From DQ towards DQG, one inequality at a time: tetrachloromethane (CCl₄) with C–Cl1 at 2.1 Å, (8e, 8o)

The model geometry is Td, with these bond lengths in Å: each C–Cl 1.77. From there C–Cl1 is set to 2.1 Å, the pieces moving rigidly. H is the Coulomb Hamiltonian of 8 electrons in the 8 natural orbitals of a ¹A′ CASSCF/6-31G solution, with 33 inner orbitals (21 a′, 12 a″) kept full. This finite model is defined by its integrals in double precision, and its lower bounds say nothing about the continuum.

Orbitals (Cs labels; main atomic weights):
1 (a′): σ(C–Cl); Cl2/Cl3/Cl4 3p 46%, C 2s 45%
2 (a′): σ(C–Cl2); C 2p 40%, Cl2 3p 39%
3 (a″): σ(C–Cl3, C–Cl4); Cl3/Cl4 3p 58%, C 2p 40%
4 (a′): σ(C–Cl1); Cl1 3p 56%, C 2p 35%
5 (a′): σ*(C–Cl1); Cl1 3p 42%, C 2p 35%
6 (a′): σ*(C–Cl); Cl2/Cl3/Cl4 3p 48%, C 2s 27%
7 (a′): σ*(C–Cl2); C 2p 50%, Cl2 3p 26%
8 (a″): σ*(C–Cl3, C–Cl4); C 2p 50%, Cl3/Cl4 3p 39%

The determinant Φ with occupations |22220000⟩ lies at −1875.6013 hartree. E is H's lowest singlet eigenvalue, in millihartree (mEh) from there, and −E will be called the correlation energy. Starting from the DQ lower bound, how much does each short violated inequality of type G buy?

Energy bounds are rounded outwards (lower ones down, upper ones up). The gaps and percentages that follow come from the printed numbers.

⟨H⟩ is linear in the one- and two-electron density matrices (the moments), so its minimum under conditions that every state obeys is a lower bound, here certified in interval arithmetic. The minimizing moments are called the optimum. With annihilators a, occupations n = a†a and their total N, ⟨B†B⟩ ≥ 0 for any linear combination B of monomials aa (D), a†a† (Q) or a†a (G). The moments are spin-invariant, and obey the sum rules ⟨X(N − 8)⟩ = ⟨XS_z⟩ = 0 for X = 1 or a†a.

Full CI (924 ¹A′ functions) gives a state Ψ with the leading weights |22220000⟩ 0.907, |22202000⟩ 0.031, |11220110⟩ 0.0068, |12120101⟩ 0.0068, |20220020⟩ 0.0063, |22020002⟩ 0.0063 and occupations 1.968, 1.960, 1.960, 1.920, 0.081, 0.038, 0.037, 0.037. Ψ proves E ≤ −124.6 and is numerically exact, so a lower bound's gap to that is its own slack. DQ gives E ≥ −837.2, a gap of 572% of the correlation energy, and DQG gives E ≥ −147.4 (18%, in 0.4 s). Each step below finds a few monomials that expose a violation in the last optimum, imposes the condition on all their combinations (a small block of its matrix), and minimizes again. Progress is given as a share of the way from DQ to DQG. Moments are uncertified, and those of the DQ optimum include the occupations 1.000, 1.000, 1.000, 1.000, 1.000, 1.000, 1.000, 1.000.

Step 1. The optimum violates G on orbitals 2 [σ(C–Cl2)] and 7 [σ*(C–Cl2)]. For B = a†₂↑a₇↑, B†B = (1−n₂↑)n₇↑ = n₇↑ − n₂↑n₇↑ has the mean 0.015 in Ψ, but −1.000 in that optimum. Then E ≥ −821.5, up by 15.7, and 2.3% of the way.

Step 2. The optimum violates G on orbitals 3 [σ(C–Cl3, C–Cl4)] and 8 [σ*(C–Cl3, C–Cl4)]. Take B₁ = a†₈↑a₃↓ and B₂ = a†₃↑a₈↓.
rounded mean of | Ψ | after step 1
B₁†B₁ = n₃↓(1−n₈↑) = n₃↓ − n₃↓n₈↑ | 0.971 | 0.092
B₂†B₂ = (1−n₃↑)n₈↓ = n₈↓ − n₃↑n₈↓ | 0.010 | −0.169
B₁†B₂ = a†₃↓a₈↑a†₃↑a₈↓ = −a†₃↑a†₃↓a₈↓a₈↑ | 0.082 | 0.813
The last column's −0.169 for B₂ is already impossible, and the cross term makes it worse. For B = B₁ − B₂, ⟨B†B⟩ = 0.092 − 0.169 − 2×0.813 = −1.703, against 0.817 in Ψ. Then E ≥ −817.9, up by 3.6, and 2.8% of the way.

Step 3. The optimum violates G on orbitals 2 [σ(C–Cl2)] and 7 [σ*(C–Cl2)]. Take B₁ = a†₇↓a₂↓ and B₂ = a†₂↑a₇↑.
rounded mean of | Ψ | after step 2
B₁†B₁ = n₂↓(1−n₇↓) = n₂↓ − n₂↓n₇↓ | 0.976 | 0.265
B₂†B₂ = (1−n₂↑)n₇↑ = n₇↑ − n₂↑n₇↑ | 0.015 | 0.000
B₁†B₂ = a†₂↓a₇↓a†₂↑a₇↑ = a†₂↑a†₂↓a₇↓a₇↑ | −0.082 | −0.503
In the last column B₂ has a mean square of about zero, which by Cauchy–Schwarz leaves no room for such a cross term. For B = B₁ + B₂, ⟨B†B⟩ = 0.265 + 0.000 − 2×0.503 = −0.741, against 0.827 in Ψ. Then E ≥ −811.3, up by 6.6, and 3.8% of the way.

Step 4. The optimum violates G on orbitals 1 [σ(C–Cl)], 2 [σ(C–Cl2)], 3 [σ(C–Cl3, C–Cl4)] and 8 [σ*(C–Cl3, C–Cl4)]. Take B₁ = a†₁↑a₂↑ and B₂ = a†₃↓a₈↓.
rounded mean of | Ψ | after step 3
B₁†B₁ = (1−n₁↑)n₂↑ = n₂↑ − n₁↑n₂↑ | 0.015 | −0.066
B₂†B₂ = (1−n₃↓)n₈↓ = n₈↓ − n₃↓n₈↓ | 0.015 | −0.089
B₁†B₂ = a†₂↑a₁↑a†₃↓a₈↓ = a†₂↑a†₃↓a₈↓a₁↑ | 0.000 | 0.224
The last column's −0.089 for B₂ is already impossible, and the cross term makes it worse. For B = B₁ − B₂, ⟨B†B⟩ = −0.066 − 0.089 − 2×0.224 = −0.603, against 0.030 in Ψ. Then E ≥ −809.7, up by 1.6, and 4.0% of the way.

Step 5. The optimum violates G on orbitals 1 [σ(C–Cl)], 3 [σ(C–Cl3, C–Cl4)] and 7 [σ*(C–Cl2)]. Take B₁ = a†₃↑a₇↑ and B₂ = a†₃↑a₁↑.
rounded mean of | Ψ | after step 4
B₁†B₁ = (1−n₃↑)n₇↑ = n₇↑ − n₃↑n₇↑ | 0.002 | 0.103
B₂†B₂ = n₁↑(1−n₃↑) = n₁↑ − n₁↑n₃↑ | 0.020 | −0.039
B₁†B₂ = (1 − n₃↑)a†₇↑a₁↑ | 0.000 | 0.241
The last column's −0.039 for B₂ is already impossible, and the cross term makes it worse. For B = B₁ − B₂, ⟨B†B⟩ = 0.103 − 0.039 − 2×0.241 = −0.418, against 0.022 in Ψ. Then E ≥ −806.0, up by 3.7, and 4.5% of the way.

Step 6. The optimum violates G on orbitals 1 [σ(C–Cl)], 2 [σ(C–Cl2)], 3 [σ(C–Cl3, C–Cl4)], 6 [σ*(C–Cl)], 7 [σ*(C–Cl2)] and 8 [σ*(C–Cl3, C–Cl4)]. Take B₁ = a†₈↑a₃↑, B₂ = a†₁↑a₆↑ and B₃ = a†₂↓a₇↓.
rounded mean of | Ψ | after step 5
B₁†B₁ = n₃↑(1−n₈↑) = n₃↑ − n₃↑n₈↑ | 0.976 | 0.607
B₂†B₂ = (1−n₁↑)n₆↑ = n₆↑ − n₁↑n₆↑ | 0.011 | 0.198
B₃†B₃ = (1−n₂↓)n₇↓ = n₇↓ − n₂↓n₇↓ | 0.015 | 0.119
B₁†B₂ = a†₃↑a₈↑a†₁↑a₆↑ = a†₁↑a†₃↑a₈↑a₆↑ | −0.017 | −0.329
B₁†B₃ = a†₃↑a₈↑a†₂↓a₇↓ = a†₂↓a†₃↑a₈↑a₇↓ | −0.044 | −0.363
B₂†B₃ = a†₆↑a₁↑a†₂↓a₇↓ = −a†₂↓a†₆↑a₇↓a₁↑ | 0.005 | −0.147
For B = B₁ + B₂ + B₃, the last column gives ⟨B†B⟩ = 0.607 + 0.198 + 0.119 − 2×0.329 − 2×0.363 − 2×0.147 = −0.754, against 0.890 in Ψ. Then E ≥ −783.8, up by 22.2, and 7.7% of the way.

Step 7. The optimum violates G on orbitals 1 [σ(C–Cl)] and 2 [σ(C–Cl2)]. Take B₁ = a†₂↓a₁↓ and B₂ = a†₁↑a₂↑.
rounded mean of | Ψ | after step 6
B₁†B₁ = n₁↓(1−n₂↓) = n₁↓ − n₁↓n₂↓ | 0.020 | 0.013
B₂†B₂ = (1−n₁↑)n₂↑ = n₂↑ − n₁↑n₂↑ | 0.015 | 0.010
B₁†B₂ = a†₁↓a₂↓a†₁↑a₂↑ = a†₁↑a†₁↓a₂↓a₂↑ | 0.005 | −0.149
In the last column the cross term's size exceeds the Cauchy–Schwarz limit √(0.013×0.010) = 0.011. For B = B₁ + B₂, ⟨B†B⟩ = 0.013 + 0.010 − 2×0.149 = −0.275, against 0.045 in Ψ. Then E ≥ −779.0, up by 4.8, and 8.4% of the way.

Step 8. The optimum violates G on orbitals 1 [σ(C–Cl)] and 8 [σ*(C–Cl3, C–Cl4)]. Take B₁ = a†₁↑a₁↓ and B₂ = a†₈↑a₈↓.
rounded mean of | Ψ | after step 7
B₁†B₁ = (1−n₁↑)n₁↓ = n₁↓ − n₁↑n₁↓ | 0.010 | 0.124
B₂†B₂ = (1−n₈↑)n₈↓ = n₈↓ − n₈↑n₈↓ | 0.010 | 0.039
B₁†B₂ = a†₁↓a₁↑a†₈↑a₈↓ = a†₁↓a†₈↑a₈↓a₁↑ | 0.001 | −0.185
In the last column the cross term's size exceeds the Cauchy–Schwarz limit √(0.124×0.039) = 0.070. For B = B₁ + B₂, ⟨B†B⟩ = 0.124 + 0.039 − 2×0.185 = −0.207, against 0.022 in Ψ. Then E ≥ −770.8, up by 8.2, and 9.6% of the way.

Step 9. The optimum violates G on orbitals 1 [σ(C–Cl)], 4 [σ(C–Cl1)], 5 [σ*(C–Cl1)] and 6 [σ*(C–Cl)]. Take B₁ = a†₄↑a₁↓ and B₂ = a†₅↑a₆↓.
rounded mean of | Ψ | after step 8
B₁†B₁ = n₁↓(1−n₄↑) = n₁↓ − n₁↓n₄↑ | 0.038 | 0.019
B₂†B₂ = (1−n₅↑)n₆↓ = n₆↓ − n₅↑n₆↓ | 0.017 | 0.017
B₁†B₂ = a†₁↓a₄↑a†₅↑a₆↓ = a†₁↓a†₅↑a₆↓a₄↑ | 0.006 | −0.126
In the last column the cross term's size exceeds the Cauchy–Schwarz limit √(0.019×0.017) = 0.018. For B = B₁ + B₂, ⟨B†B⟩ = 0.019 + 0.017 − 2×0.126 = −0.216, against 0.067 in Ψ. Then E ≥ −764.6, up by 6.2, and 11% of the way.

Step 10. The optimum violates G on orbitals 2 [σ(C–Cl2)], 3 [σ(C–Cl3, C–Cl4)], 4 [σ(C–Cl1)], 5 [σ*(C–Cl1)], 7 [σ*(C–Cl2)] and 8 [σ*(C–Cl3, C–Cl4)]. Take B₁ = a†₅↓a₄↓, B₂ = a†₃↑a₈↑ and B₃ = a†₂↑a₇↑.
rounded mean of | Ψ | after step 9
B₁†B₁ = n₄↓(1−n₅↓) = n₄↓ − n₄↓n₅↓ | 0.957 | 0.801
B₂†B₂ = (1−n₃↑)n₈↑ = n₈↑ − n₃↑n₈↑ | 0.015 | 0.168
B₃†B₃ = (1−n₂↑)n₇↑ = n₇↑ − n₂↑n₇↑ | 0.015 | 0.160
B₁†B₂ = a†₄↓a₅↓a†₃↑a₈↑ = −a†₃↑a†₄↓a₈↑a₅↓ | 0.034 | 0.359
B₁†B₃ = a†₄↓a₅↓a†₂↑a₇↑ = −a†₂↑a†₄↓a₇↑a₅↓ | 0.034 | 0.326
B₂†B₃ = a†₈↑a₃↑a†₂↑a₇↑ = −a†₂↑a†₈↑a₇↑a₃↑ | 0.012 | −0.070
For B = B₁ − B₂ − B₃, the last column gives ⟨B†B⟩ = 0.801 + 0.168 + 0.160 − 2×0.359 − 2×0.326 − 2×0.070 = −0.381, against 0.875 in Ψ. Then E ≥ −751.4, up by 13.2, and 12% of the way.

Some later steps, taken in the same way:
step | type | the block's lowest eigenvalue | E ≥ | of the way | gap over −E
15 | G | −0.15 | −706.8 | 19% | 467%
20 | G | −0.078 | −689.2 | 21% | 453%
30 | G | −0.027 | −673.5 | 24% | 441%
40 | G | −0.022 | −668.7 | 24% | 437%

At step 10, withdrawing the block of step 1, 2, 3, 4, 5, 6, 7, 8, 9 or 10 would cost under 0.1, under 0.1, 0.7, 0.2, under 0.1, 35.2, 4.9, 12.0, 8.3 or 13.2 mEh. After step 40, the whole matrix still has an eigenvalue of −1.7 in G.